Weighted clusters for the spin-1/2 J–Q model on a bond-depleted body-centred cubic lattice, J = (1, 1, 1, 1), Q = 1

Spins 1/2 sit on an infinite body-centred cubic lattice with 1/5 of its bonds removed. Its 3D cell has five sites (A, B1, B2, C1, C2), and B1(1,1,0) is B1 shifted by (1,1,0) cells. Each cell's 16 bonds form four symmetry classes:
class 1, J₁ = 1: A–B1, A–B1(1,1,0), A–B2, A–B2(1,−1,0) (making sheets)
class 2, J₂ = 1: B1–C2(0,0,1), B1–C2(−1,−1,1), B2–C1, B2–C1(−1,1,0) (making chains)
class 3, J₃ = 1: C1–C2, C1–C2(1,0,0), C1–C2(0,1,0), C1–C2(1,1,0) (making sheets)
class 4, J₄ = 1: A–B1(1,0,0), A–B1(0,1,0), A–B2(1,0,0), A–B2(0,−1,0) (making sheets)
H = Σ J Sᵢ·Sⱼ − Q Σ R counts each bond once, with Q = 1 and ħ = 1. Each cell has a term R on the rings C1–C2(0,1,0)–C1(0,1,0)–C2(1,1,0) and C1–C2(1,0,0)–C1(1,0,0)–C2(1,1,0). On a ring 1–2–3–4, R = Π₁₂Π₃₄ + Π₁₄Π₂₃, with the singlet projector Πᵢⱼ = 1/4 − Sᵢ·Sⱼ. Bound the ground-state energy per site, e.

Bounds are rounded outwards (lower ones down, upper ones up). Unless stated otherwise, gaps and percentages come from the printed numbers.

Let c₁, c₂, c₃, c₄ be the means of ⟨S·S⟩ over each class and r that of ⟨R⟩ over the rings. Then e = 0.8 c₁ + 0.8 c₂ + 0.8 c₃ + 0.8 c₄ − 0.4 r. One bond has S·S = −3/4, 1/4 at total spin 0, 1, with levels −0.75, 0.25. R lies between 0 and 3/2. Term by term, e ≥ −(16/5) × 0.75 − (2/5) × 1.5 = −3.0000.

Any state bounds e from above. These repeat a unit along the given cell vectors, perhaps with commuting or disjoint gates on top, so that interval arithmetic can evaluate them on the infinite lattice.
optimized unit | repeated by | e ≤
ten unentangled spins | (1,1,−2) (1,0,0) (0,1,0) | −1 + 10⁻⁶
two 10-site clusters | (1,1,0) (1,1,−2) (1,−1,0) | −1.1069
two 10-site clusters joined by four 4-site gates | (1,1,0) (1,1,−2) (1,−1,0) | −1.1756

For Anderson's cluster bound, spread one cell's total couplings, 4 for c₁, 4 for c₂, 4 for c₃, 4 for c₄ and −2 for r, over the matching terms in a cluster, to make an operator W. Averaged over its symmetry copies, ⟨W⟩ = 5e in the ground state, so e ≥ λ/5 for its lowest eigenvalue λ. The weights can be tuned, and other terms added with weights that cancel over equivalent places, since neither changes that average. These are two of 8 clusters tried with tuned weights, each the best trade-off of bound and simplicity in its size range:
I, C1 with its six neighbours and seven further sites: C1, B2, B2(1,−1,0), A, C2, C2(1,1,0), C2(1,0,0), C2(0,1,0), C1(1,0,0), C1(−1,0,0), C1(0,1,0), C1(0,−1,0), B2(1,0,0), B2(0,−1,0)
II, C1 with its six neighbours and nine further sites: C1, B2, B2(1,−1,0), A, C2, C2(1,1,0), C2(1,0,0), C2(0,1,0), C1(1,0,0), C1(−1,0,0), C1(0,1,0), C1(0,−1,0), B2(1,0,0), B2(0,−1,0), A(1,−1,0), A(−1,1,0)

The table has certified lower bounds on e, with the number of free weights in brackets. The gap is from a row's best bound to the best trial state's energy, relative to 1.1256, that state's depth below the infinite-temperature energy −0.05.
cluster | sites | bonds by class | equal weights | tuned weights | added pair terms | gap | seconds
I | 14 | 2+6+12+2 | −1.4928 | −1.4113 (4) | −1.3922 (11) | 19% | 2
II | 16 | 4+6+12+2 | −1.6000 | −1.4100 (5) | −1.3879 (14) | 19% | 24
On II, tuned weights close 45% of the gap from −1.6000 and added pair terms 5.2%.

Number the sites of I from 1 to 14. Each row's terms share its weight evenly.
for | terms | equal weight | mean in a ground state of that W | tuned weight
c₁ | 2–4, 3–4 | 4 | −0.391 | 4
c₂ | 1–2, 1–3 | 4/3 | −0.221 | 4
c₂ | 9–13, 10–14, 11–13, 12–14 | 8/3 | −0.345 | 0
c₃ | 1–5, 1–6 | 2/3 | −0.326 | 3.2
c₃ | 1–7, 1–8 | 2/3 | −0.339 | 3.2
c₃ | 5–10, 5–12, 6–9, 6–11 | 4/3 | −0.408 | −1.2
c₃ | 7–9, 7–12, 8–10, 8–11 | 4/3 | −0.385 | −1.2
c₄ | 4–13, 4–14 | 4 | −0.338 | 4
r | 1–7–9–6, 1–8–11–6, 10–5–1–8, 12–5–1–7 | −2 | 0.915 | −2
Equal weights let c₂ be −0.345 on 9–13 but −0.221 on the equivalent 1–2. Tuning gives these two terms the weights 0 and 2.0, and both means become −0.287 in a mixture of the tuned W's lowest states. For total Sᶻ = 0, 1, 2, 3, 4, W's lowest levels are −7.0562, −7.0562, −7.0436, −7.0288, −6.9965, and no other sector goes below the least of them. With these rounded weights, interval Cholesky factorization proves W ≥ −7.0562, so e ≥ −1.4113.

That optimum still tells apart operators that the lattice makes equivalent. Added terms equalize the sets (a) and (b) in turn, each the best of up to four tried, using two of the seven further free weights.
set | added terms | mean just before its turn | weight
(a) | S·S on 1–13, 1–14 | −0.170 | 1.2
(a) | S·S on 2–10, 2–11, 3–9, 3–12 | −0.288 | −1.2
(b) | S·S on 1–9, 1–10, 1–11, 1–12 | 0.210 | −2
(b) | S·S on 5–7, 5–8, 6–7, 6–8 | 0.241 | 2
The nine earlier weights are now 4, 3.9, 0.1, 3.4, 3.4, −1.4, −1.4, 4, −2. With this rounding, W ≥ −6.9638, so e ≥ −1.3928, a gain of 0.0185. With unrounded weights, the two steps bring 56% and 44% of the gain. The table's −1.3922 comes from a separate certificate, with all eleven free weights tuned to seven decimals.

The best lower bound is the table's entry for II with added pair terms, whose certificate isn't printed. So −1.3879 ≤ e ≤ −1.1756, which is 0.1756 to 0.3879 below the unentangled state's −1. Diagonalizing 20 sites with periods (2,0,0) (1,0,−1) (0,2,0) gives an uncertified −1.1771.
uncertified mean | optimum of cluster II | best trial state | difference × coefficient in e
c₁ | −0.3453 | −0.2857 | 0.0477
c₂ | −0.2771 | −0.2103 | 0.0534
c₃ | −0.3359 | −0.3256 | 0.0082
c₄ | −0.3933 | −0.2856 | 0.0862
r | 0.7665 | 0.7247 | 0.0167
The last column adds up to 0.2122, which differs from cluster II's gap of 0.2123 owing to rounding.

Retuning cluster I, without added terms, at other values of Q gives these bounds, beside some of its uncertified means:
Q | e ≥ | r
0.25 | −1.1900 | 0.68
0.5 | −1.2602 | 0.72
0.75 | −1.3343 | 0.76
1.25 | −1.4906 | 0.80
1.5 | −1.5719 | 0.82
2 | −1.7386 | 0.84
Used as a trial state at another Q, the original ground state has energy e + (−0.4 r)(Q − 1), which can't be below that row's bound. Since e ≤ −1.1756, Q = 2 gives r ≤ (−1.7386 + 1.1756)/(−0.4) ≤ 1.408.